Anticommutation bounds for Ising bonds with mixed axes on a sawtooth ring of 8 triangles

With Pauli matrices X, Y, Z on 16 sites, H is the sum of
−3XᵢXⱼ on i–j = 2–3, 5–6, 6–7, 8–9, 9–10, 11–12, 12–13, 15–16
−3ZᵢZⱼ on i–j = 1–2, 1–16, 7–8, 10–11
−YᵢYⱼ on i–j = 1–3, 1–15, 3–4, 3–5, 4–5, 5–7, 7–9, 9–11, 11–13, 13–14, 13–15, 14–15
Bound its lowest eigenvalue E₀.

Bounds, including those on the stars' eigenvalues, are rounded outwards (lower ones down, upper ones up). Percentages come from the printed bounds.

The 24 terms alone give E₀ ≥ −12×3 − 12×1 = −48. If strings P anticommute in pairs, (Σ cP)² = Σ c². Split H into such groups, and add up their minima:
  −3X₂X₃ − 3Z₁Z₂ − Y₁Y₃ ≥ −√19
  −3X₅X₆ − Y₄Y₅ ≥ −√10
  −3X₆X₇ − Y₅Y₇ ≥ −√10
  −3X₈X₉ − 3Z₇Z₈ − Y₇Y₉ ≥ −√19
  −3X₉X₁₀ − 3Z₁₀Z₁₁ − Y₉Y₁₁ ≥ −√19
  −3X₁₁X₁₂ − Y₁₁Y₁₃ ≥ −√10
  −3X₁₂X₁₃ − Y₁₃Y₁₄ ≥ −√10
  −3X₁₅X₁₆ − 3Z₁Z₁₆ − Y₁Y₁₅ ≥ −√19
  the 4 terms left, one by one, ≥ −4
So E₀ ≥ −4×√19 − 4×√10 − 4×1 ≥ −34.085.

Halving some terms between two groups does better:
  −1.5X₂X₃ − 3Z₁Z₂ − Y₁Y₃ ≥ −3.5
  −1.5X₂X₃ − Y₃Y₄ ≥ −√3.25
  −1.5X₅X₆ − Y₃Y₅ ≥ −√3.25
  −1.5X₅X₆ − Y₄Y₅ ≥ −√3.25
  −3X₆X₇ − 1.5Z₇Z₈ − Y₅Y₇ ≥ −3.5
  −3X₈X₉ − 1.5Z₇Z₈ − Y₇Y₉ ≥ −3.5
  −3X₉X₁₀ − 1.5Z₁₀Z₁₁ − Y₉Y₁₁ ≥ −3.5
  −3X₁₁X₁₂ − 1.5Z₁₀Z₁₁ − Y₁₁Y₁₃ ≥ −3.5
  −1.5X₁₂X₁₃ − Y₁₃Y₁₄ ≥ −√3.25
  −1.5X₁₂X₁₃ − Y₁₃Y₁₅ ≥ −√3.25
  −1.5X₁₅X₁₆ − 3Z₁Z₁₆ − Y₁Y₁₅ ≥ −3.5
  −1.5X₁₅X₁₆ − Y₁₄Y₁₅ ≥ −√3.25
So E₀ ≥ −6×3.5 − 6×√3.25 ≥ −31.817.

Or split H into stars, each with half of each of one site's bonds. Their lowest eigenvalues are at least −3.163 for {1,9}, −2.122 for {2,3,5,8,10,13,15,16}, −1 for {4,14}, −3 for {6,12} and −2.346 for {7,11}, so E₀ ≥ −35.994.

From above, take a stabilizer state with X₅X₆ = X₆X₇ = X₈X₉ = X₉X₁₀ = X₁₁X₁₂ = X₁₂X₁₃ = Z₁Z₂ = Z₁Z₁₆ = Y₃Y₄ = Y₁₄Y₁₅ = +1. The other 14 terms average 0, as each anticommutes with one of these (X₂X₃ with Z₁Z₂, X₁₅X₁₆ with Z₁Z₁₆, Z₇Z₈ with X₆X₇, Z₁₀Z₁₁ with X₉X₁₀, Y₁Y₃ with Z₁Z₂, Y₁Y₁₅ with Z₁Z₂, Y₃Y₅ with X₅X₆, Y₄Y₅ with X₅X₆, …). So E₀ ≤ −8×3 − 2×1 = −26.

A Lanczos vector on 65,536 states certifies E₀ ≤ −31.02341. Relative to that upper bound, the groups are 2.6% off, the stars 16% and the stabilizer state 16%. A moment bound minimizes ⟨H⟩ requiring only ⟨O†O⟩ ≥ 0, for O in the span of 1 and:
  the 48 single Paulis (36 moments after symmetry): no gain over −48
  the 24 terms, knowing only which anticommute (Lovász): E₀ ≥ −31.473, 1.4% off
  the terms, with their true products (136 moments): E₀ ≥ −31.359, 1.1% off
  + all strings on a site or bond (285 moments, 0.2 s): E₀ ≥ −31.165, 0.46% off
  + products of touching terms (654 moments, 0.4 s): E₀ ≥ −31.0294, 0.019% off
  + products of any two terms (3363 moments, 27 s): E₀ ≥ −31.0235, <0.001% off

Uncertified means of each type of term:
term | Lovász | last relaxation | a ground state
XX | 0.783 | 0.783 | 0.783
ZZ | 0.600 | 0.618 | 0.618
YY | 0.458 | 0.401 | 0.401